How densely can bosons fill a Landau level with some angular momenta forbidden?

Bosons with two flavours occupy one Landau level of the infinite plane, with magnetic length 1, and m is a pair's relative angular momentum. We bound the greatest filling ν, in particles per flux quantum, at which (a) no pair has m = 0 or 3; (b) no pair has m = 0, 3 or 5; (c) no pair has m = 0, 3, 4 or 5.

Ceilings on ν are rounded up, and ratios come from the printed numbers.

The guiding centres Rⱼ have a structure factor s = ⟨|Σⱼ exp(ik·Rⱼ)|²⟩/N ≥ 0, averaged over angles and without the mean density's peak. Write x = k² and [f] = ∫s f exp(−x/2) dx. A particle has on average aₘ = 2ν − 2(−1)ᵐ + [Lₘ] ≥ 0 partners of relative angular momentum m, with Laguerre's Lₘ(x). Swapping a pair's flavours gives (−1)ᵐ, so the SU(2) generators' structure factor, also nonnegative, has moments [Lₘ]′ = 3 + (1/2)aₘ for even m and −3 − (3/2)aₘ for odd m. A nonnegative function has a nonnegative moment, and adding amplitudes until only ν is left caps ν. Interval arithmetic proves each inequality for all x ≥ 0.

(a) a₀ = a₃ = 0. Laughlin's Π(zᵢ − zⱼ)², in one flavour, reaches ν = 1/2.
W = L₀ ≥ 0

So 0 ≤ [W] = 2 − 2ν, and ν ≤ 1.0000.

(b) a₀ = a₃ = a₅ = 0. Laughlin's Π(zᵢ − zⱼ)², in one flavour, reaches ν = 1/2.
W = 0.9345L₀ + 0.108L₁ − 0.02L₂ − 0.017L₃ − 0.004L₄ − 0.0015L₅ = 1 + 0.0065x − 0.11x²/2 + 0.048x³/6 − 0.0115x⁴/24 + 0.0015x⁵/120 ≥ 0
Y = 0.141L₀ + 0.072L₁ + 0.04L₂ + 0.016L₃ + 0.008L₄ − 0.001L₅ = 0.276 − 0.227x + 0.126x²/2 − 0.038x³/6 + 0.003x⁴/24 + 0.001x⁵/120 ≥ 0

x | 0.5 | 1 | 2 | 3.2 | 7 | 9.4 | 9.8 | 15
W | 0.990 | 0.959 | 0.850 | 0.674 | 0.154 | 0.022 | 0.021 | 0.957
Y | 0.177 | 0.106 | 0.026 | 0.003 | 0.042 | 0.036 | 0.047 | 2.327

So 0 ≤ [W] + [Y]′ = 1.948 − 2ν, and ν ≤ 0.9740.

(c) a₀ = a₃ = a₄ = a₅ = 0. Laughlin's Π(zᵢ − zⱼ)⁶, in one flavour, reaches ν = 1/6.
W = 0.935L₀ + 0.028L₃ + 0.037L₄ = 1 − 0.232x + 0.306x²/2 − 0.176x³/6 + 0.037x⁴/24 ≥ 0

x | 0.5 | 1 | 2 | 3.1 | 4 | 9.1 | 9.5 | 15
W | 0.92 | 0.89 | 0.94 | 1.02 | 1.04 | 0.03 | 0.01 | 10.99

So 0 ≤ [W] = 1.888 − 2ν, and ν ≤ 0.9440.

Optimized ceilings on ν follow, first from the pair constraints up to a given m, and last with one group of them left out.

Constraints | (a) | (b) | (c) | Time
m ≤ 3 | 1.0000 | – | – | 0.01 s
m ≤ 5 | 0.9565 | 0.9565 | 0.9434 | 0.04 s
m ≤ 7 | 0.9397 | 0.9397 | 0.8792 | 0.05 s
m ≤ 11 | 0.9341 | 0.9341 | 0.8673 | 0.08 s
m ≤ 15 | 0.9340 | 0.9340 | 0.8671 | 0.1 s
m ≤ 19 | 0.9334 | 0.9334 | 0.8671 | 0.2 s
m ≤ 19 without aₘ ≥ 0 | 0.9493 | 0.9394 | 0.8851 | –
m ≤ 19 without the flavour channel | 0.9899 | 0.9899 | 0.8672 | –

So the greatest filling lies (a) between 1/2 and 0.9334, a ratio of 1.87; (b) between 1/2 and 0.9334, a ratio of 1.87; (c) between 1/6 and 0.8671, a ratio of 5.20. With pair constraints alone, the relaxations' optima begin with these uncertified amplitudes, where 0 means under 0.0005:

m | 0 | 1 | 2 | 3 | 4 | 5 | 6 | 7 | 8 | 9
(a) aₘ | 0 | 2.84 | 2.86 | 0 | 2.39 | 0 | 7.14 | 0 | 0 | 0.73
(b) aₘ | 0 | 2.84 | 2.86 | 0 | 2.39 | 0 | 7.14 | 0 | 0 | 0.73
(c) aₘ | 0 | 1.91 | 4.15 | 0 | 0 | 0 | 9.03 | 0 | 0 | 0